Order of two Bloch levels at X in an orthorhombic lattice with space group Pmna

A particle in the infinite continuum has H = −∇² + V, with

V = C₁ + C₂ − C₃
C₁ = cos y
C₂ = cos x cos z
C₃ = sin y sin z

The coordinates are the phases bᵢ·r of the cell's reciprocal basis, so ∇² = ∂x² + 1.5∂y² + 2∂z², with energies in units of ħ²b₁²/2m. Reciprocal vectors G = (h, j, l) have integer entries, and |G|² = h² + 1.5j² + 2l².

At Bloch vector k = (1/2, 0, 0), sector A is even under (x, y, z) → (−x + π, y, −z + π), and odd under (x, −y, −z). Sector B is odd under (−x, −y, −z) and (−x, y, z). Bound their lowest levels, E_A and E_B, and Δ = E_B − E_A.

Bounds are rounded outwards (lower ones down, upper ones up), and each term in a sum's upper bound is rounded up. Percentages and bounds on Δ come from the printed numbers.

Term by term V ≥ −(1×1 + 1×1 + 1×1) = −3, and subdividing the cell proves V ≥ v = −2.01.

Sector A has symmetrized waves of kinetic energy 1.75, 2.25, 3.75, …, of which nine are needed.

function | kinetic energy t | mean square
f₁ = cos(x/2) sin y + sin(x/2) sin y | 1.75 | 1/2
f₂ = cos(x/2) sin z + sin(x/2) sin z | 2.25 | 1/2
f₃ = sin(x/2) sin(y + z) − cos(x/2) sin(y − z) | 3.75 | 1/2
f₄ = cos(x/2) sin(y + z) − sin(x/2) sin(y − z) | 3.75 | 1/2
f₅ = sin(3x/2) sin(y + z) + cos(3x/2) sin(y − z) | 5.75 | 1/2
f₆ = cos(3x/2) sin(y + z) + sin(3x/2) sin(y − z) | 5.75 | 1/2
f₇ = cos(x/2) sin 2y + sin(x/2) sin 2y | 6.25 | 1/2
f₈ = sin(x/2) sin(2y + z) − cos(x/2) sin(2y − z) | 8.25 | 1/2
f₉ = cos(x/2) sin(2y + z) − sin(x/2) sin(2y − z) | 8.25 | 1/2

C₁f₁ = (1/2) f₇
C₂f₁ = −(1/4) f₃ + (1/4) f₄ + (1/4) f₅ + (1/4) f₆
C₃f₁ = (1/2) f₂ − (1/4) f₈ − (1/4) f₉
Vf₁ = −0.5 f₂ − 0.25 f₃ + 0.25 f₄ + 0.25 f₅ + 0.25 f₆ + 0.5 f₇ + 0.25 f₈ + 0.25 f₉

So f₁ has energy θ = 1.75, and squared couplings (after normalization) w₂ = 0.5² = 0.25, w₃ = 0.25² = 0.0625, w₄ = 0.25² = 0.0625, w₅ = 0.25² = 0.0625, w₆ = 0.25² = 0.0625, w₇ = 0.5² = 0.25, w₈ = 0.25² = 0.0625 and w₉ = 0.25² = 0.0625. Orthogonal to f₁, H ≥ t + v ≥ 2.25 − 2.01 = 0.24. By the Schur complement, any E below 0.24 with Σ w/(t + v − E) ≤ θ − E is a lower bound. At E = 0.07 the sum is 0.25/0.17 + 0.125/1.67 + 0.125/3.67 + 0.25/4.17 + 0.125/6.17 ≤ 1.471 + 0.075 + 0.035 + 0.060 + 0.021 = 1.662, and θ − E = 1.68, so E_A ≥ 0.07. Temple's inequality gives nothing from f₁, since 0.24, the bound on the sector's second level, doesn't exceed θ. V averages 0 in f₂, so f₁ + u f₂ has energy (1.75 − u + 2.25 u²)/(1 + u²), and u = 0.62 gives E_A ≤ 1.45.

Sector B starts at t = 0.25, 1.75, 2.25, …, of which six are needed.

function | t | mean square
g₁ = sin(x/2) | 0.25 | 1/2
g₂ = sin(x/2) cos y | 1.75 | 1/4
g₃ = sin(x/2) cos z | 2.25 | 1/4
g₄ = sin(x/2) cos(y + z) | 3.75 | 1/4
g₅ = sin(x/2) cos(y − z) | 3.75 | 1/4
g₆ = sin(3x/2) cos z | 4.25 | 1/4

C₁g₁ = g₂
C₂g₁ = −(1/2) g₃ + (1/2) g₆
C₃g₁ = −(1/2) g₄ + (1/2) g₅
Vg₁ = g₂ − 0.5 g₃ + 0.5 g₄ − 0.5 g₅ + 0.5 g₆

Here θ = 0.25, and w₂ = 1²/2 = 0.5, w₃ = 0.5²/2 = 0.125, w₄ = 0.5²/2 = 0.125, w₅ = 0.5²/2 = 0.125 and w₆ = 0.5²/2 = 0.125. E must stay below 1.75 − 2.01 = −0.26. At E = −0.86 the sum is 0.5/0.6 + 0.125/1.1 + 0.25/2.6 + 0.125/3.1 ≤ 0.834 + 0.114 + 0.097 + 0.041 = 1.086, and θ − E = 1.11, so E_B ≥ −0.86. Temple fails, as −0.26 ≤ θ. V averages 0 in g₂, so g₁ + u g₂ has energy (0.25 + u + 0.875 u²)/(1 + 0.5 u²), and u = −0.56 gives E_B ≤ −0.03.

So far −2.31 ≤ Δ ≤ −0.1, which already puts B lower. Now let P project on a sector's n functions of least kinetic energy, listed above or not. Ritz's upper bound ignores the rest. Schur's lower bound keeps the couplings to them, but lowers V to −2.01 among them. Aronszajn's lowers W = V + 2.01 ≥ 0 to WP(PWP)⁻¹PW, and also bounds the second level, which Temple's inequality needs.

sector | n | Ritz (upper) | Schur | Aronszajn | Temple | (upper − best lower)/splitting | time
A | 1 | 1.75 | 0.07 | 0.20 | no bound | 107% | 5 ms
A | 5 | 1.35 | 1.21 | 1.22 | 0.84 | 9.0% | 4 ms
A | 15 | 1.2677 | 1.2583 | 1.2587 | 1.2001 | 0.62% | 6 ms
A | 33 | 1.26056 | 1.26026 | 1.26027 | 1.25673 | 0.020% | 8 ms
A | 73 | 1.26030653 | 1.26030564 | 1.26030565 | 1.26028503 | 6.1×10⁻⁵% | 13 ms
B | 1 | 0.25 | −0.85 | −0.65 | no bound | 62% | 5 ms
B | 4 | −0.07 | −0.27 | −0.25 | −0.41 | 12% | 4 ms
B | 10 | −0.176 | −0.188 | −0.187 | −0.215 | 0.76% | 5 ms
B | 22 | −0.18404 | −0.18484 | −0.18482 | −0.18861 | 0.054% | 6 ms
B | 50 | −0.1847103 | −0.1847151 | −0.1847150 | −0.1847640 | 0.00033% | 10 ms

Hence −1.44502153 ≤ Δ ≤ −1.44501595, and B is lower. Among all the levels at this k (uncertified), E_A is shared by bands 3 and 4 and E_B is shared by bands 1 and 2.

First-order perturbation theory gives Δ = −1.5. Second order gives 1.75 − 0.25/0.5 − 0.125/2 − 0.125/4 − 0.25/4.5 − 0.125/6.5 ≈ 1.081 for A, which is provably too low, by about 12% of |Δ|. For B it gives 0.25 − 0.5/1.5 − 0.125/2 − 0.25/3.5 − 0.125/4 ≈ −0.249, which is provably too low, by about 4.4% of |Δ|.

Against E_B ≈ −0.18471, at n = 10 the Ritz value, −0.17607, is 0.00864 too high and the Schur bound, −0.18761, is 0.00290 too low. The omitted part of the state has mean kinetic energy 7.7 and mean potential −0.2 (uncertified), where the bound assumes −2.01. Giving every omitted function the least of their kinetic energies, 6.25, makes the Schur bound −0.19181, which multiplies its error by 2.4. Using the floor −3 instead makes the Schur bound −0.19017, which multiplies its error by 1.9.